Bounds on the charge gap of an acyclic C₁₂H₁₄ non-Kekulé diradical in the extended Hubbard model

The molecule is C₁₂H₁₄, with the SMILES [CH2]C([CH2])=C(C=C)C=CC(=C)C=C. Its 12 carbons, numbered in that order, have one π orbital each, and the 11 bonds are 1–2–3, 4–5–6, 7–8–9–10, 11–12, 2–4, 4–7 and 9–11. The Hamiltonian is H = −t Σ hᵢⱼ + U Σ nᵢ↑nᵢ↓ + V Σ (nᵢ − 1)(nⱼ − 1), where hᵢⱼ = Σσ (c†ᵢσ cⱼσ + h.c.) hops along a bond. Here t = 1, U = 8 and V = 1.5 on the bonds, so energies are in units of t.

E(N) is the lowest energy of this finite lattice model with N π electrons and any spin. We bound Δ = E(13) + E(11) − 2E(12), the model's ionization energy less its electron affinity.

Bounds are rounded outwards (lower ones down, upper ones up). Differences and percentages come from the printed numbers.

The Hückel levels are ±2.1526, ±1.8637, ±1.2356, ±1, ±0.6052 and 0 (twice), so 12 free electrons leave an open shell, with two in the two orbitals at 0. The interaction alone is least for occupations such as 111111111110, 111111111111 and 211111111111, with 11, 12 and 13 electrons. The graph is bipartite, so particle–hole symmetry gives E(13) = E(11) + 8.

energy | N = 11 | N = 12 | N = 13 | second difference
free electrons | −13.7142 | −13.7142 | −13.7142 | 0.0000
least interaction energy | 0 | 0 | 8 | 8
best determinant found (upper bounds) | −4.388 | −3.271 | 3.613 | 5.767
Lanczos vector (upper bounds) | −5.915 | −4.256 | 2.085 | 4.682

The Lanczos vectors have spins 1/2, 1 and 1/2. To prove Δ > 0, lower bounds on E(11) and E(13) must add up to more than 2×(−4.256) = −8.512. For each N we minimize ⟨H⟩ over moments for which ⟨A†B⟩ is a positive semidefinite matrix and ⟨A†(Σnᵢ − N)⟩ = 0, averaging over the symmetry (1↔3), and verify the dual solution in interval arithmetic. For N = 11 and 13 every multiplet has a member with total Sᶻ = ½, so that is fixed too. Rung 0 draws A and B from 1, cᵢσ, nᵢ, nᵢ↑nᵢ↓, cᵢ↑cᵢ↓ and the spins Sᵢ, and each later rung adds a family, all together with adjoints, spin-rotated images and i ↔ j.

rung | added | most moments | seconds | E(11) ≥ | E(12) ≥ | E(13) ≥ | Δ ≥ | Δ ≤
0 | – | 758 | 2.8 | −14.804 | −13.715 | −6.804 | −13.096 | 23.600
1 | nᵢ↓cᵢ↑ on the 12 atoms | 1092 | 2.7 | −9.219 | −6.416 | −1.219 | −1.926 | 9.002
2 | c†ᵢσ cⱼσ′ and cᵢσ cⱼσ′ on the 11 bonds | 2708 | 31 | −7.641 | −5.148 | 0.359 | 1.230 | 6.466
3 | Sᶻᵢcⱼ↑ + S⁻ᵢcⱼ↓ on the 11 bonds | 3710 | 54 | −7.222 | −4.711 | 0.778 | 2.068 | 5.592

Rung 2 is the first to prove Δ > 0. By the last, 12 electrons are favoured over both 11 and 13 for every chemical potential between −4.256 + 7.222 = 2.966 and 0.778 + 4.256 = 5.034. Rung 3 shows that the determinants' 5.767 is too high. The last brackets on the three energies are 1.307, 0.455 and 1.307 wide, which makes that on Δ 3.524 wide, or 75% of the trial states' |Δ|.

Rung 2 gives these bounds when it is told less about the sector.

rung 2 with | E(11) ≥ | E(12) ≥ | E(13) ≥ | Δ ≥ | Δ ≤
no condition on Sᶻ | −7.702 | −5.148 | 0.298 | 1.108 | 6.466
only ⟨Σnᵢ⟩ = N | −7.702 | −5.148 | 0.298 | 1.108 | 6.466

These are some of the last rung's uncertified moments, with the symmetry-averaged trial states' in brackets.

moment | N = 11 | N = 12 | N = 13
⟨n₁⟩ | 0.944 (0.956) | 1.000 (1.000) | 1.056 (1.044)
⟨n₂⟩ | 0.893 (0.918) | 1.000 (1.000) | 1.107 (1.082)
⟨n₄⟩ | 0.870 (0.768) | 1.000 (1.000) | 1.130 (1.232)
⟨n₅⟩ | 0.916 (0.921) | 1.000 (1.000) | 1.085 (1.079)
⟨n₆⟩ | 0.949 (0.935) | 1.000 (1.000) | 1.052 (1.065)
⟨n₇⟩ | 0.895 (0.869) | 1.000 (1.000) | 1.105 (1.131)
⟨n₈⟩ | 0.899 (0.847) | 1.000 (1.000) | 1.101 (1.153)
Σ⟨nᵢ↑nᵢ↓⟩ | 0.404 (0.486) | 0.565 (0.542) | 1.404 (1.486)

For other values of V rung 2 gives:

V | E(11) | E(12) | E(13) | Δ ≥ | trial Δ | Δ ≤
0 | [−6.600, −5.245] | [−4.480, −3.588] | [1.400, 2.755] | 1.976 | 4.686 | 6.470
1 | [−7.256, −5.656] | [−4.904, −4.008] | [0.744, 2.344] | 1.504 | 4.704 | 6.496
2 | [−8.065, −6.224] | [−5.421, −4.534] | [−0.065, 1.776] | 0.938 | 4.620 | 6.394
4 | [−11.017, −8.823] | [−7.705, −6.201] | [−3.017, −0.823] | −1.632 | 2.756 | 5.764
8 | [−43.290, −41.589] | [−37.717, −33.610] | [−35.290, −33.589] | −11.360 | −7.958 | 0.256